Second-order perturbation theory made rigorous: a lower bound on the ⁵S° energy of Rh⁴¹⁺

In Rh⁴¹⁺, N = 4 electrons move around a fixed nucleus of charge Z = 45. In atomic units their nonrelativistic Hamiltonian is H = Σ h_i + Σ 1/r_ij, with h = −½∇² − Z/r and the second sum over the 6 pairs. We bound E, the lowest energy with total spin S = 2, orbital angular momentum L = 0 and odd parity, in the continuum and not just in a basis set. H conserves those and the z components of S and L, so we fix them all. States and levels of H always mean those of this sector. Working is shown rounded, but the final bounds have been verified in interval arithmetic from the exact integrals. Bounds on E are rounded outwards, and the windows between them come from the printed numbers. Some other working uses unrounded values, so its last digits may not match, and a number printed as zero may only be small.

Shells and pairs
The levels of h are −Z²/2n², which is −1012.5 for the K shell (1s) and −253.125 for the L shell (2s and 2p). Call everything orthogonal to them external, or X. There h ≥ −Z²/18 = −112.50. All the spins are parallel, so the K shell holds at most one electron. The lowest occupation of the shells is KL³, with a one-electron energy of −(7/8)Z² = −1771.875. Its only ⁵S° term comes from the configuration 1s 2p³. Call it Φ. Here are the hydrogenic pair states ψ, with the mean number of pairs that Φ has in each. The last column is the squared norm of the part of ψ/r₁₂ in which both electrons are external.
pair | number | ⟨r₁₂⟩ | ⟨1/r₁₂⟩ | both external
1s2s ³S | 0 | 0.1391 | 8.457 | –
1s2p ³P° | 3 | 0.1196 | 10.16 | 8.87
2s2p ³P° | 0 | 0.1979 | 5.977 | –
2p² ³P | 3 | 0.1604 | 7.383 | 7.30

The upper bound
Summed over the pairs, the repulsion is 3·10.16 + 3·7.383 = 52.62, so the hydrogenic state has the energy −1719.25. With Z − q in place of Z in its orbitals, it has −(7/8)(Z² − q²) + 1.169(Z − q). That is least at q = 0.668, and gives E ≤ −1719.64. Hydrogenic orbitals with the separate charges 44.9 for 1s and 43.6 for 2p give E ≤ −1719.97.

Floors under the other states
Bazley's inequality says that 1/r₁₂ ≥ Π(Π r₁₂ Π)⁻¹Π for any projector Π on pair states. For each pair we may choose Π according to where the other electrons are, since that commutes with everything that acts on the pair. Take Π to project on the KL or LL pair states, whichever makes the number of K electrons 1, and Π = 0 if neither does. The resulting Hamiltonian conserves the occupation of the shells. With one K electron, each pair within the K and L shells keeps a repulsion of 1/⟨r₁₂⟩. All other pairs keep nothing.

In KL²X, the K and L electrons must have spin 3/2. Of such terms, 1s 2s 2p ⁴P° keeps the least repulsion, 7.187 + 8.362 + 5.053 = 20.60. In the same way, each other occupation that occurs in the sector has a floor under its energy.
occupation | one-electron energy ≥ | lowest term | repulsion kept | floor
KL²X | −1631.25 | 1s 2s 2p ⁴P° | 20.60 | −1610.65
KLX² | −1490.62 | 1s 2s ³S | 7.19 | −1483.44
L⁴ | −1012.50 | – | 0 | −1012.50
L³X | −871.88 | – | 0 | −871.88
L²X² | −731.25 | – | 0 | −731.25
Of the remaining occupations that symmetry doesn't rule out, KX³ has the lowest floor, −1350.00.
Φ itself keeps a repulsion of 43.79, for an energy of −1728.09. So far, then, E ≥ −1728.09.

Treating Φ exactly
We needn't give up any repulsion in Φ. Let μ = ⟨Φ|H|Φ⟩ = −1719.25, and let R = (H − μ)Φ be the residual. Divide the states orthogonal to Φ into parts, such that H is at least the operator that equals μ + g_c on part c, and let w_c be the squared norm of R in that part. For a state aΦ + Σ χ_c, completing the square in each χ_c gives
⟨H − μ + x⟩ ≥ x|a|² + Σ [2 Re(a⟨χ_c|R⟩) + (x + g_c)|χ_c|²] ≥ [x − Σ w_c/(x + g_c)]|a|².
So E ≥ μ − x whenever every x + g_c is positive and x ≥ Σ w_c/(x + g_c). This is the Feshbach–Schur, or Löwdin, bound. Each gap g_c is a floor less μ.

Since Φ is an eigenstate of Σ h_i, R is just the part of (Σ 1/r_ij)Φ that is orthogonal to Φ. Its weight in KL²X can be estimated from the spherical mean Y(r) of the potential that an outer electron feels from the others. The external part of Y times its orbital has a squared norm of ⟨Y²⟩ less the part within K and L, which is 820.2 − 743.8 = 76.4 for 2p. That adds up to 229 over the outer electrons, and with exchange and the other moves it is 158. Its whole squared norm is the variance σ² = 226, and the lowest gap is g = 108.6. Temple's inequality would give x = σ²/g = 2.08. Our inequality with a single part needs x(x + 108.6) = 226, or x = 2.04. But not all of R lies at the lowest floor. With one part for each occupation, x = 1.58:
part | weight w | gap g | w/(x + g)
KL²X | 158 | 108.6 | 1.44
KLX² | 21.9 | 235.8 | 0.09
L⁴ | 8.39 | 706.8 | 0.01
L³X | 10.7 | 847.4 | 0.01
L²X² | 26.6 | 988.0 | 0.03

Step 1
We can divide a part further by the hydrogenic shell n of its external electrons, counting the continuum as n = ∞. Beyond shell n, each has h ≥ −Z²/2(n + 1)². At each step we try separating the next shell wherever we can, as far as n = 4 for one external electron and n = 3 for two.

The Hamiltonian H′ behind the floors discards D = H − H′ ≥ 0, whose mean in Φ is Δ = 52.62 − 43.79 = 8.83. With P = |Φ⟩⟨Φ|, our bound amounts to dropping (1 − P)D(1 − P). If we drop (1 − τP)D(1 − τP) instead, R is multiplied by τ, and Φ loses (1 − τ)²Δ. Writing s = Σ w_c/(x + g_c), the condition becomes x ≥ (1 − τ)²Δ + τ²s, which at the best τ is x ≥ sΔ/(s + Δ).

try | x falls by
separate n = 3 in KL²X | 0.27
separate n = 3 in KLX² | 0.02
separate n = 3 in L³X | 0.00
separate n = 3 in L²X² | 0.00
use the discarded repulsion | 0.24
So we separate n = 3 in KL²X. Then x = 1.30, with:
part | weight w | gap g | w/(x + g)
KL²X with n = 3 for X | 59.3 | 108.6 | 0.54
KL²X with n ≥ 4 for X | 98.8 | 157.8 | 0.62

Step 2
The floors don't need any repulsion in Φ. So where Π would put a pair's electron back in the L shell to make KL³, we can instead project on pairs with that electron in shell n = 3. The largest eigenvalue of r₁₂ is under 13.62/Z with a K partner and 16.81/Z with an L partner, so that shell's floor in KL²X rises by 45(1/13.62 + 2/16.81) = 8.66. But Φ then keeps no repulsion, so Δ grows to 52.62.

Of the four divisions that we try, we list the best one.
try | x falls by
separate n = 4 in KL²X | 0.06
let the n = 3 electron of KL²X feel the repulsion | 0.04
use the discarded repulsion | 0.17
So we use the discarded repulsion. Then x = 1.14, with s = 1.31.

Step 3
try | x falls by
separate n = 4 in KL²X | 0.05
separate n = 3 in KLX² | 0.01
separate n = 3 in L³X | 0.00
separate n = 3 in L²X² | 0.00
let the n = 3 electron of KL²X feel the repulsion | −0.10
So we separate n = 4 in KL²X. Then x = 1.09, with:
part | weight w | gap g | w/(x + g)
KL²X with n = 4 for X | 16.3 | 157.8 | 0.10
KL²X with n ≥ 5 for X | 82.6 | 180.6 | 0.45

Step 4
try | x falls by
separate n = 3 in KLX² | 0.01
separate n = 3 in L³X | 0.00
separate n = 3 in L²X² | 0.00
let the n = 3 electron of KL²X feel the repulsion | −0.09
We keep a try only if it lowers x by at least 0.02, before rounding. Here none does, so we stop.

The proof
Take x = 1.09. The lowest gap of any state is 108.6, so every x + g_c is positive, and Σ w_c/(x + g_c) = 59.266/109.69 + 16.287/158.91 + 82.560/181.69 + 21.914/236.91 + 8.3886/707.84 + 10.659/848.47 + 26.620/989.09 = 1.241. With Δ = 8.834, that makes sΔ/(s + Δ) = 1.088 ≤ x. So E ≥ μ − 1.09, with μ ≥ −1719.26.

Result
−1720.35 ≤ E ≤ −1719.97. The window of 0.38 is 0.72% of the hydrogenic state's repulsion, where Bazley's inequality alone left 8.12. For comparison, the hydrogenic 1s 2s 2p² ⁵P has a repulsion of 1.069Z, so with q = 0.611 its energy is at most −1724.09. That proves that the lowest ⁵S° state lies at least 3.74 above the lowest ⁵P state.